Thermal correlation of the spin-½ XYZ model on the diamond chain with cross bonds at T = 20

The infinite diamond chain with cross bonds has sites A, B and C in each cell (x). The bonds are A–B, A–B(−1), A–C, A–C(−1), B–C and their translates, where a bare letter means cell 0. Each site has Pauli matrices X, Y, Z, and H is the sum of −XᵢXⱼ − 2 YᵢYⱼ − 4 ZᵢZⱼ over bonds. Bound ⟨Z₁Z₂⟩, where spin 1 is on A and spin 2 is on B, in any equilibrium state at temperature T = 20 that has all of H's symmetries.

Bounds are rounded outwards (lower ones down, upper ones up), unless marked "about". Gaps come from the printed numbers.

In equilibrium no local operator a can lower the free energy, which gives the energy–entropy balance ⟨a†[H,a]⟩/T ≥ ⟨a†a⟩ ln(⟨a†a⟩/⟨aa†⟩). The right side is convex, and so at least its tangent (1 + t)⟨a†a⟩ − c⟨aa†⟩ whenever c ≥ eᵗ.

Number the nearby sites 3 = B(−1), 4 = C, 5 = C(−1), 6 = A(1). Then [H, X₁] = 4iZ₁Y₂ − 8iY₁Z₂ + 4iZ₁Y₃ − 8iY₁Z₃ + 4iZ₁Y₄ − 8iY₁Z₄ + 4iZ₁Y₅ − 8iY₁Z₅ and [H, Z₁] = 2iY₁X₂ − 4iX₁Y₂ + 2iY₁X₃ − 4iX₁Y₃ + 2iY₁X₄ − 4iX₁Y₄ + 2iY₁X₅ − 4iX₁Y₅, and so on. Symmetry, with complex conjugation, reduces the averages needed below to m₁ = ⟨Z₁Z₂⟩, m₂ = ⟨X₁X₂⟩, m₃ = ⟨Y₁Y₂⟩, m₄ = ⟨Y₂Y₄⟩, m₅ = ⟨Z₂Z₄⟩, m₆ = ⟨X₂X₄⟩, m₇ = ⟨Z₂Z₃⟩, m₈ = ⟨Z₂Z₅⟩, m₉ = ⟨Z₁Z₆⟩, m₁₀ = ⟨X₂X₃⟩, m₁₁ = ⟨X₂X₅⟩, m₁₂ = ⟨Y₁Y₆⟩ and m₁₃ = ⟨X₁X₆⟩. Each inequality is scaled to whole numbers.

For a lower bound:
a = X₁Z₂ + iY₁ has ⟨a†a⟩ = 2 − 2m₁, ⟨aa†⟩ = 2 + 2m₁ and ⟨a†[H,a]⟩ = −16 + 64m₁ + 12m₂ + 20m₃ + 4m₄ − 16m₅ + 2m₆ − 16m₇ − 16m₈, and with t = 1/8, c = 17/15 gives −47 + 463m₁ + 36m₂ + 60m₃ + 12m₄ − 48m₅ + 6m₆ − 48m₇ − 48m₈ ≥ 0.
a = −iY₂ − iY₁ − Z₁X₂ has ⟨a†a⟩ = 3 − 2m₁ + 2m₂ + 2m₃, ⟨aa†⟩ = 3 + 2m₁ − 2m₂ + 2m₃ and ⟨a†[H,a]⟩ = −12 + 44m₁ + 4m₂ + 4m₃ + 4m₄ + 16m₅ + 6m₆ − 16m₉ + 4m₁₀ + 4m₁₁, and with t = 1/8, c = 17/15 gives −69 + 806m₁ − 518m₂ + 26m₃ + 24m₄ + 96m₅ + 36m₆ − 96m₉ + 24m₁₀ + 24m₁₁ ≥ 0.
a = Z₂ − iX₁Y₂ − iY₁X₂ has ⟨a†a⟩ = 3 + 2m₁ − 2m₂ + 2m₃, ⟨aa†⟩ = 3 + 2m₁ + 2m₂ − 2m₃ and ⟨a†[H,a]⟩ = 4 + 84m₁ + 4m₂ + 36m₃ + 8m₄ + 32m₅ + 4m₆ + 16m₇ + 16m₈ + 16m₉ + 8m₁₂ − 4m₁₃, and with t = 1/8, c = 17/15 gives 27 + 506m₁ + 566m₂ − 326m₃ + 48m₄ + 192m₅ + 24m₆ + 96m₇ + 96m₈ + 96m₉ + 48m₁₂ − 24m₁₃ ≥ 0.
The positive operator (1 − X₂X₄)(1 − Y₂Y₄) gives 1 − m₄ − m₅ − m₆ ≥ 0.
Added with weights 19, 6, 4, 413, these make −786 + 15657m₁ − 160m₂ − 8m₃ + 151m₄ + 19m₅ + 13m₆ − 528m₇ − 528m₈ − 192m₉ + 144m₁₀ + 144m₁₁ + 192m₁₂ − 96m₁₃ ≥ 0. As no m exceeds 1 in size, m₁ ≥ −463/5219, about −0.089.

For an upper bound:
a = −iY₂ + Z₁X₂ has ⟨a†a⟩ = 2 + 2m₁, ⟨aa†⟩ = 2 − 2m₁ and ⟨a†[H,a]⟩ = 16 + 48m₁ + 12m₂ + 12m₃ + 4m₄ + 16m₅ + 2m₆ + 16m₉, and with t = 3/2, c = 9/2 gives 48 − 116m₁ + 6m₂ + 6m₃ + 2m₄ + 8m₅ + m₆ + 8m₉ ≥ 0.
As no m exceeds 1 in size, m₁ ≤ 79/116, about 0.681.

Imposing this for every a on k connected sites, at 12 equally spaced t up to ±1.1, with stationarity and positive density matrices on k + 1 sites, is a semidefinite program. Gaps are relative to a 14-site cluster's uncertified 0.23.
k | shapes of k sites | unknown averages | m₁ ≥ | m₁ ≤ | gap | time
1 | 2 | 6 | −0.204 | 1.000 | 523% | 0.4 s
2 | 2 | 15 | 0.047 | 0.490 | 193% | 0.3 s
3 | 4 | 93 | 0.135 | 0.349 | 93% | 5 s

At k = 3, the range is [−0.945, 0.995] without the balance inequalities, [0.132, 0.994] with only the negative t, [0.114, 0.350] with only the positive t, and [0.129, 0.364] with four t up to ±0.9. Leaving out stationarity gives [0.134, 0.351]. At other temperatures, with the t spaced to suit, it is [0.047, 0.058] at T = 80, [0.086, 0.136] at T = 40, [0.158, 0.763] at T = 10 and [0.163, 0.973] at T = 5.